Weighted clusters for the SU(3) Heisenberg model on the stacked honeycomb lattice, J = (1, 1)

SU(3) spins, each with three colours, sit on the infinite stacked honeycomb lattice (identical layers directly above each other). Its 3D cell has two sites (A1, A2), and A2(−1,0,0) is A2 shifted by (−1,0,0) cells. Each cell's five bonds form two symmetry classes:
class 1, J₁ = 1: A1–A2, A1–A2(−1,0,0), A1–A2(0,−1,0) (in a layer, making sheets)
class 2, J₂ = 1: A1–A1(0,0,1), A2–A2(0,0,1) (between layers, making chains)
H = Σ J Pᵢⱼ counts each bond once. Pᵢⱼ swaps two sites' colours. Bound the ground-state energy per site, e.

Bounds are rounded outwards (lower ones down, upper ones up), and a tiny safety margin can shift even round values. Unless stated otherwise, gaps and percentages come from the printed numbers.

Let p₁, p₂ be the means of ⟨P⟩ over each class. Then e = 1.5 p₁ + p₂. The contents of Young diagrams with at most three rows show 3p₁ + 2p₂ ≥ −2 on a five-arm star (A1, A2, A1(0,0,1), A1(0,0,−1), A2(−1,0,0), A2(0,−1,0)). Multiplying by 0.5 gives e ≥ −1.0000.

Any state bounds e from above. These repeat a unit along the given cell vectors, perhaps with commuting or disjoint gates on top, so that interval arithmetic can evaluate them on the infinite lattice.
optimized unit | repeated by | e ≤
four unentangled spins | (1,0,0) (0,1,0) (0,0,2) | 10⁻⁶
two 9-site and one 6-site cluster | (2,−2,0) (1,1,0) (0,0,3) | −0.3335
two 9-site and one 6-site cluster joined by eight 3-site gates | (2,−2,0) (1,1,0) (0,0,3) | −0.4315

For Anderson's cluster bound, spread one cell's total couplings, 3 for p₁ and 2 for p₂, over the matching terms in a cluster, to make an operator W. Averaged over its symmetry copies, ⟨W⟩ = 2e in the ground state, so e ≥ λ/2 for its lowest eigenvalue λ. The weights can be tuned, and other terms added with weights that cancel over equivalent places, since neither changes that average. These are five of 30 clusters tried with tuned weights, each the best trade-off of bound and simplicity in its size range, except IV, picked as a weaker contrast:
I, A1 with four of its five neighbours: A1, A2(−1,0,0), A2(0,−1,0), A1(0,0,1), A1(0,0,−1)
II, A1 with its five neighbours: A1, A1(0,0,1), A1(0,0,−1), A2, A2(−1,0,0), A2(0,−1,0)
III, A1 with its five neighbours and two further sites: A1, A1(0,0,1), A1(0,0,−1), A1(0,0,2), A1(0,0,−2), A2, A2(−1,0,0), A2(0,−1,0)
IV, a class-2 bond with six of its eight neighbours: A1, A1(0,0,1), A2, A2(−1,0,0), A2(0,−1,0), A2(0,0,1), A2(−1,0,1), A2(0,−1,1)
V, a class-1 bond with its eight neighbours: A1, A2, A1(0,0,1), A1(0,0,−1), A2(0,0,1), A2(0,0,−1), A1(1,0,0), A1(0,1,0), A2(−1,0,0), A2(0,−1,0)

The table has certified lower bounds on e, with the number of free weights in brackets. The gap is from a row's best bound to the best trial state's energy, relative to 1.2648, that state's depth below the infinite-temperature energy 5/6.
cluster | sites | bonds by class | equal weights | tuned weights | added pair terms | added three-site terms | gap | seconds
I | 5 | 2+2 | −1.4059 | none free | none free | none free | 77% | <0.1
II | 6 | 3+2 | −1.0001 | none free | none free | none free | 45% | <0.1
III | 8 | 3+4 | −1.4104 | −1.0001 (1) | −1.0001 (2) | −1.0001 (4) | 45% | 0.5
IV | 8 | 6+4 | −1.3018 | −1.1361 (1) | none free | −1.1005 (2) | 53% | 0.5
V | 10 | 7+4 | −1.1870 | −0.9750 (2) | −0.9572 (4) | not run | 42% | 2
On V, tuned weights close 28% of the gap from −1.1870 and added pair terms 2.4%. The 6 sites of II beat the 8 of IV by 0.1004.

Number the sites of V from 1 to 10. Each row's terms share its weight evenly.
for | terms | equal weight | mean in a ground state of that W | tuned weight
p₁ | 1–2 | 3/7 | 0.123 | 1.15
p₁ | 1–9, 1–10, 2–7, 2–8 | 12/7 | −0.750 | 1.66
p₁ | 3–5, 4–6 | 6/7 | −0.851 | 0.19
p₂ | 1–3, 1–4, 2–5, 2–6 | 2 | −0.206 | 2
Equal weights let p₁ be −0.851 on 3–5 but 0.123 on the equivalent 1–2. Tuning gives these two terms the weights 0.095 and 1.2, and both means become −0.343 in a mixture of the tuned W's lowest states. For the Young diagrams [4,4,2], [4,3,3], [5,3,2], [6,2,2], [6,3,1], W's lowest levels are −1.9499, −1.9499, −1.9491, −1.9263, −1.6867, and no other sector goes below the least of them. With these rounded weights, interval Cholesky factorization proves W ≥ −1.9500, so e ≥ −0.9750.

That optimum still tells apart operators that the lattice makes equivalent. Added terms equalize the sets (a) and (b) in turn.
set | added terms | mean just before its turn | weight
(a) | P on 1–5, 1–6, 2–3, 2–4 | 0.546 | 0.33
(a) | P on 3–9, 3–10, 4–9, 4–10, 5–7, 5–8, 6–7, 6–8 | 0.336 | −0.33
(b) | P on 1–7, 1–8, 2–9, 2–10 | 0.527 | 0.04
(b) | P on 7–8, 9–10 | −0.013 | −0.04
The four earlier weights are now 1.04, 1.63, 0.33, 2. With this rounding, W ≥ −1.9152, so e ≥ −0.9576, a gain of 0.0174. With unrounded weights, the two steps bring 67% and 33% of the gain. The table's −0.9572 comes from a separate certificate, with the weights tuned to seven decimals.

The best lower bound is the table's entry for V with added pair terms, whose certificate isn't printed. So −0.9572 ≤ e ≤ −0.4315, which is 0.4315 to 0.9572 below the unentangled state's 0. Diagonalizing 10 sites with periods (1,0,1) (1,−1,−2) (0,1,−2) gives an uncertified −0.7956.
uncertified mean | optimum of cluster V | best trial state | difference × coefficient in e
p₁ | −0.2933 | −0.0937 | 0.2994
p₂ | −0.5171 | −0.2910 | 0.2261
The last column adds up to 0.5255, which differs from cluster V's gap of 0.5257 owing to rounding.

Reusing cluster II, without added terms, at other values of J₂ gives these bounds, beside its uncertified means:
J₂ | e ≥ | p₁ | p₂
0.25 | −0.9550 | −0.66 | 0.11
0.5 | −0.9431 | −0.62 | −0.01
0.75 | −0.9599 | −0.58 | −0.12
1.25 | −1.1833 | −0.15 | −0.76
1.5 | −1.3802 | −0.11 | −0.81
2 | −1.8028 | −0.04 | −0.87
Used as a trial state at another J₂, the original ground state has energy e + (p₂)(J₂ − 1), which can't be below that row's bound. Since e ≤ −0.4315, J₂ = 0.25 gives p₂ ≤ (−0.9550 + 0.4315)/(−0.75) ≤ 0.698.